15 particles with the screened vortex repulsion K₀(2r) in a periodic 2D cell

15 identical classical particles lie in a periodic cell of area 15, which is a square. They and their images interact by v(r) = K₀(2r). Enclose e₀, the least value of the energy per particle e.

Bounds, including those on the frustration, are rounded outwards (lower ones down, upper ones up). Gaps come from the printed bounds.

The edges are 3.873, 3.873, and the wave exp(2πik·x) with indices (n₁ n₂) has k² = q/15, where q = n₁² + n₂². Take Ewald's split v = s + w with s = ∫ exp(−τr²) exp(−1/τ) dτ/(2τ) over τ > π, and let a hat denote the Fourier transform. Then e = b + ½ Σ s(r) + ½ Σ m ŵ(k). The first sum is over a particle's partners and images, averaged over particles, and the second over k ≠ 0, with m = |Σ exp(2πik·x)|²/225. The constant is b = [ŵ(0) − w(0)]/2 = 0.3557348741. Both sums are nonnegative, so e₀ ≥ 0.3557.

A Bravais lattice fits if its reciprocal basis has integer indices with determinant ±15. The best found are:
basis | q | first three r (partners) | ½ Σ s | ½ Σ m ŵ | e, at most
(1 4) (4 1) | 17, 17 | 1.065 (4), 1.095 (2), 1.826 (2) | 0.006880961 | 0.007383393 | 0.369999229
(2 −3) (3 3) | 13, 18 | 0.931 (2), 1.095 (2), 1.291 (2) | 0.00948 | 0.01028 | 0.37550
(1 3) (5 0) | 10, 25 | 0.816 (2), 1.291 (4), 1.633 (2) | 0.01748 | 0.01928 | 0.3925
(3 0) (1 5) | 9, 26 | 0.775 (2), 1.317 (2), 1.39 (2) | 0.0230 | 0.0255 | 0.4043
None of 304 numerical descents beats the first.

Following Delsarte and Yudin, move a function g(x) = Σ g_k cos(2πk·x)/15 from the first sum to the second. Both stay nonnegative if g lies below s summed over images and g_k ≥ −ŵ(k), and the bound rises by [g₀ − g(0)]/2. Linear programs find g, and Taylor bounds on boxes prove the inequality. Gaps are relative to the 0.0143 between b and the upper bound. Unused waves have g_k = 0, so their ½ Σ m ŵ is dropped, which is listed for the best trial on the same scale. The relaxed (dual) optimum can give an unused wave an impossible m ≤ −0.002, and the first with k² < 5.5 is named.
q up to | waves | lower bound | gap | dropped | violated | seconds
5 | 20 | 0.3598 | 71% | 52% | m(2 2) = −0.60 | 0.2
10 | 36 | 0.36237 | 53% | 52% | m(3 2) = −0.051 | 0.1
16 | 48 | 0.36248 | 53% | 52% | m(4 3) = −0.17 | 0.2
32 | 100 | 0.3699557 | 0.30% | under 0.1% | m(5 3) = −0.099 | 0.5 (second of two passes)
50 | 160 | 0.36999820 | 0.0072% | under 0.1% | – | 0.2 (second of two passes)
74 | 240 | 0.369999214 | 0.00010% | under 0.1% | – | 0.09 (second of two passes)
So 0.369999214 ≤ e₀ ≤ 0.369999229. The smallest gaps also reflect the solver's tolerance, which tightens from row to row.

Some waves of the best certificate, with m averaged over those related by symmetry (uncertified; 0 means zero within the solvers' tolerance):
indices | number | q | k | ŵ | ŵ + g_k | m, relaxed | m, trial
(1 0) | 4 | 1 | 0.258 | 0.559 | 0.547 | 0 | 0
(1 1) | 4 | 2 | 0.365 | 0.325 | 0.310 | 0 | 0
(2 0) | 4 | 4 | 0.516 | 0.136 | 0.120 | 0 | 0
(2 1) | 8 | 5 | 0.577 | 0.0935 | 0.0769 | 0 | 0
(2 2) | 4 | 8 | 0.730 | 0.0341 | 0.0198 | 0 | 0
(3 0) | 4 | 9 | 0.775 | 0.0251 | 0.0119 | 0 | 0
(3 1) | 8 | 10 | 0.816 | 0.0186 | 0.00643 | 0 | 0
(3 2) | 8 | 13 | 0.931 | 0.00786 | 4.3×10⁻⁶ | 0 | 0
(4 0) | 4 | 16 | 1.033 | 0.00347 | 2.8×10⁻⁶ | 0 | 0
(4 1) | 8 | 17 | 1.065 | 0.00267 | 0 | 0.50 | 0.50
(3 3) | 4 | 18 | 1.095 | 0.00205 | 0 | 0.50 | 0.50
(4 2) | 8 | 20 | 1.155 | 0.00122 | 1.2×10⁻⁶ | 0 | 0
(4 3) | 8 | 25 | 1.291 | 0.000348 | 0.00058 | 0 | 0
(5 0) | 4 | 25 | 1.291 | 0.000348 | 0.0010 | 0 | 0
(5 1) | 8 | 26 | 1.317 | 0.000272 | 0.0012 | 0 | 0

The infinite triangular crystal has e = 0.369938327. This cell provably frustrates it, by between 6.08×10⁻⁵ and 6.10×10⁻⁵ per particle.